The order of the low levels of BeHeH⁵⁺ (isosceles triangle with apex angle 120°, R = 2 bohr)

Two electrons move in the continuum around fixed nuclei: He and H are each a distance R from Be, at an angle of 120°, where R = 2. In atomic units Ĥ = h₁ + h₂ + 1/r₁₂, with h = −∇²/2 − 2/r_He − 4/r_Be − 1/r_H. Energies omit the nuclear repulsion, 4/2 + 8/2 + 2/3.464 ≈ 6.577. The point group is Cs, with He at (1.59, 0, 0), Be at (−0.38, −0.31, 0) and H at (−1.64, 1.24, 0). Levels are numbered 1¹A′, 2¹A′, … in each sector. How much of their order can be proved?

Bounds are rounded outwards (lower ones down, upper ones up). Gaps come from the printed numbers.

The states of h below −1.19 are counted by the eigenvalues above 1 of its Birman–Schwinger kernel. Expanding that in 1950 Sturmians, with a bound on the rest, shows that eigenvalue number 29 is at most 0.982, so there are only 28: 19×a′ + 9×a″. Gaussian orbitals |i⟩ approximate those, and 2×a″ + 7×a′ more allow for correlation. Bounds on their residuals prove h ≥ Σ eᵢ|i⟩⟨i| − 1.19(1 − P), where P projects on all 37. These are the main ones used below, with their radius about the centre of charge, their mean inverse distance from each kind of centre (which shows where they sit) and their e:

orbital | √⟨r²⟩ | ⟨1/r_He⟩ | ⟨1/r_Be⟩ | ⟨1/r_H⟩ | e
1a′ | 0.650 | 0.50 | 4.02 | 0.50 | −9.557
2a′ | 1.53 | 1.78 | 0.66 | 0.32 | −4.449
3a′ | 1.45 | 0.43 | 0.98 | 0.82 | −3.600
1a″ | 1.33 | 0.49 | 1.03 | 0.46 | −3.403
4a′ | 1.5 | 0.64 | 1.01 | 0.50 | −3.269
5a′ | 1.6 | 0.87 | 1.01 | 0.37 | −3.192

Without repulsion a configuration has its bare energy, the sum of its e. A state with an electron outside P is only known to lie above −9.557 − 1.19 = −10.747, a ceiling on every bound from these orbitals. Bazley's projection restores part of the repulsion: by Cauchy–Schwarz, 1/r₁₂ is at least the operator that is (Q r₁₂ Q)⁻¹ on a set Q of configurations and 0 elsewhere, so that replacement lowers every level. Here Q holds all 1369 products, and the true Ĥ in the same space gives upper bounds (26 s). Each gap is relative to the level's distance below the one-electron ion at −9.501.

level | leading configuration (uncertified) | its bare energy | lower | upper | gap
1¹A′ | (1a′)² 98% | −9.557 − 9.557 = −19.114 | −16.976 | −16.645 | 4.6%
1³A′ | 1a′ 2a′ 98% | −9.557 − 4.449 = −14.006 | −13.421 | −13.356 | 1.7%
2¹A′ | 1a′ 2a′ 96% | −9.557 − 4.449 = −14.006 | −13.402 | −13.331 | 1.9%
2³A′ | 1a′ 3a′ 94% | −9.557 − 3.600 = −13.157 | −12.384 | −12.309 | 2.7%
3¹A′ | 1a′ 3a′ 91% | −9.557 − 3.600 = −13.157 | −12.322 | −12.225 | 3.6%
1³A″ | 1a′ 1a″ 95% | −9.557 − 3.403 = −12.960 | −12.113 | −12.036 | 3.0%
1¹A″ | 1a′ 1a″ 91% | −9.557 − 3.403 = −12.960 | −12.055 | −11.955 | 4.1%
3³A′ | 1a′ 4a′ 77% | −9.557 − 3.269 = −12.826 | −12.002 | −11.923 | 3.3%
4³A′ | 1a′ 5a′ 77% | −9.557 − 3.192 = −12.749 | −11.996 | −11.911 | 3.5%
4¹A′ | 1a′ 4a′ 86% | −9.557 − 3.269 = −12.826 | −11.940 | −11.838 | 4.4%
5¹A′ | 1a′ 5a′ 88% | −9.557 − 3.192 = −12.749 | −11.906 | −11.780 | 5.5%

The same calculation puts every other level at −11.484 or above, so exactly 6·1 + 5·3 = 21 states lie lower, counting each level's spin and spatial degeneracy. The proved order is 1¹A′ < {1³A′, 2¹A′} < {2³A′, 3¹A′} < {1³A″, 1¹A″, 3³A′, 4³A′, 4¹A′, 5¹A′}, with chains of overlapping enclosures in braces. Within braces, 1³A″ lies below 3³A′, 4³A′ and 4¹A′; 1¹A″ lies below 4¹A′ and 5¹A′; 3³A′ and 4³A′ lie below 5¹A′.

Separate Temple–Lehmann bounds with correlated Gaussians narrow 1¹A′ to [−16.6615582, −16.6615295], 1³A′ to [−13.357916, −13.357748], 2³A′ to [−12.324, −12.312], 1³A″ to [−12.04240, −12.04136], 3³A′ to [−11.954, −11.929] and 4³A′ to [−11.940, −11.919]. That sharpens the order to 1¹A′ < {2¹A′, 1³A′} < {2³A′, 3¹A′} < {1¹A″, 1³A″} < {3³A′, 4³A′, 4¹A′, 5¹A′}. Within braces, 3³A′ and 4³A′ lie below 5¹A′.

Where one configuration makes up at least half of both a triplet and a singlet of the same symmetry, the best of these enclosures test Hund's rule. The means are those of the pure configuration in each spin:

configuration | levels | ⟨r₁₂⟩ | ⟨1/r₁₂⟩ | singlet − triplet | lower level
1a′ 2a′ | 1³A′, 2¹A′ | 1.83, 1.82 | 0.618, 0.663 | [−0.044252, 0.026916] | undecided
1a′ 3a′ | 2³A′, 3¹A′ | 1.41, 1.35 | 0.855, 0.990 | [−0.010, 0.099] | undecided
1a′ 1a″ | 1³A″, 1¹A″ | 1.29, 1.22 | 0.932, 1.08 | [−0.01364, 0.08740] | undecided
1a′ 4a′ | 3³A′, 4¹A′ | 1.39, 1.33 | 0.896, 1.04 | [−0.011, 0.116] | undecided
1a′ 5a′ | 4³A′, 5¹A′ | 1.55, 1.52 | 0.792, 0.964 | [0.013, 0.160] | triplet